Free energy of a spin-1/2 Heisenberg cluster on the cube

Quantum spins a, b, c, d, e, f, g, h of size 1/2 have H = ΣJ S·S′ = a·b + a·d + a·e + b·c + b·h + c·d + c·g + d·f + e·f + e·h + f·g + g·h. With ħ and Boltzmann's constant 1, bound F = −T ln Z at T = 1/2.

Bounds are rounded outwards (lower ones down, upper ones up), and the gaps between them come from the printed numbers.

There are 2⁸ = 256 states. With X = S(S + 1) = 3/4, the means mₙ of Hⁿ over them are m₁ = 0, m₂ = ΣJ²XX′/3 = (12×(3/4)²)/3 = 9/4 and, with no triangles, m₃ = −ΣJ³XX′/6 = −(12×(3/4)²)/6 = −9/8. Exact integer traces give the next ones as 459/32, −675/32, 9945/64, −51849/128.

Adding angular momenta, b·(a + c + h) ≥ −5/4, d·(a + c + f) ≥ −5/4, e·(a + f + h) ≥ −5/4 and g·(c + f + h) ≥ −5/4, so H ≥ −5. Parallel spins give the ceiling 3.

Z/256 is the mean over the spectrum of φ(x) = exp(−2x), whose derivatives alternate in sign. A Gauss, Radau or Lobatto rule replaces the spectrum by a few weighted nodes with the same first K moments. It fixes none, one or both of those two ends as nodes, and the others are the roots of an orthogonal polynomial. By Hermite's remainder it overestimates Z if it has a node at −5, and otherwise underestimates it.
K = 2: Radau gives (9/109) φ(−5) + (100/109) φ(9/20) ≈ 1819 + 0.4, so F ≥ −6.526.
   Radau gives (4/5) φ(−3/4) + (1/5) φ(3) ≈ 3.585 + 0.0005, so F ≤ −3.411.
K = 3: Lobatto gives (99/2576) φ(−5) + 0.8247 φ(−9/34) + (81/592) φ(3) ≈ 846.5 + 1.4 + 0.0003, so F ≥ −6.144.
   Gauss, from the roots of 4x² + 2x − 9, gives 0.4178 φ((−1 − √37)/4) + 0.5822 φ((−1 + √37)/4) ≈ 14.42 + 0.05, so F ≤ −4.108.
K = 4: Radau, from the roots of 648x² − 296x − 1179, gives 0.016908 φ(−5) + 0.5427 φ(−1.140) + 0.4404 φ(1.596) ≈ 372.4 + 5.3 + 0.02, so F ≥ −5.740.
   Radau, from the roots of 88x² + 168x − 105, gives 0.23838 φ(−2.4052) + 0.6835 φ(0.4961) + (31/397) φ(3) ≈ 29.27 + 0.25 + 0.0002, so F ≤ −4.465.
K = 5: Lobatto, from the roots of 2008x² + 1812x − 2931, gives 0.009628 φ(−5) + 0.3529 φ(−1.741) + 0.5782 φ(0.8385) + 0.05925 φ(3) ≈ 212.1 + 11.5 + 0.1 + 0.0001, so F ≥ −5.478.
   Gauss, from the roots of 248x³ + 324x² − 1419x − 450, gives 0.12141 φ(−3.0081) + 0.6052 φ(−0.3012) + 0.2734 φ(2.003) ≈ 49.78 + 1.11 + 0.005, so F ≤ −4.737.
K = 6: Radau, from the roots of x³ − 0.38743x² − 4.9480x + 1.2674, gives 0.006711 φ(−5) + 0.23841 φ(−2.1665) + 0.5798 φ(0.2544) + 0.1751 φ(2.300) ≈ 147.8 + 18.2 + 0.3 + 0.002, so F ≥ −5.330.
   Radau, from the roots of 52320x³ + 188008x² − 70932x − 237705, gives 0.05270547 φ(−3.621357) + 0.43404 φ(−1.1062) + 0.4656 φ(1.134) + 0.04764 φ(3) ≈ 73.676 + 3.966 + 0.048 + 0.0001, so F ≤ −4.948.

Twenty traces took 0.03 s. Gaps are relative to −T ln 256 − F, which is 2.36 at the last row's midpoint, and some odd K are skipped.
K | F ≥ | F ≤ | gap
6 | −5.330 | −4.948 | 16%
7 | −5.218 | −5.040 | 7.5%
8 | −5.180 | −5.108 | 3.1%
9 | −5.152 | −5.125 | 1.1%
10 | −5.1434 | −5.1342 | 0.39%
12 | −5.13790 | −5.13725 | 0.028%
14 | −5.137545 | −5.137503 | 0.0018%
16 | −5.13750887 | −5.13750798 | 3.8×10⁻⁵%
For the lower bound at K = 6, the bond-by-bond floor −9 gives −7.311, and the floor −4.83 from a certified diagonalization gives −5.278.

The susceptibility has χT = tr M²e^(−H/T)/Z, with M = ΣSᶻ. The same rules bound that trace, on the spectrum weighted by M², and it is divided by the opposite bound on Z. The mean of M² over all states is ΣX/3 = 2, that of M²H is (2/9)ΣJXX′ = 3/2, and higher powers of H give 21/4, 123/16, 249/8, 417/8. With K = 12:
T | F ≥ | F ≤ | χT ≥ | χT ≤
2 | −11.694 | −11.693 | 1.345 | 1.346
1 | −6.793 | −6.792 | 0.870 | 0.871
1/2 | −5.138 | −5.137 | 0.345 | 0.346
1/4 | −4.87 | −4.83 | 0.06 | 0.09
1/8 | −4.90 | −4.77 | 0.001 | 0.08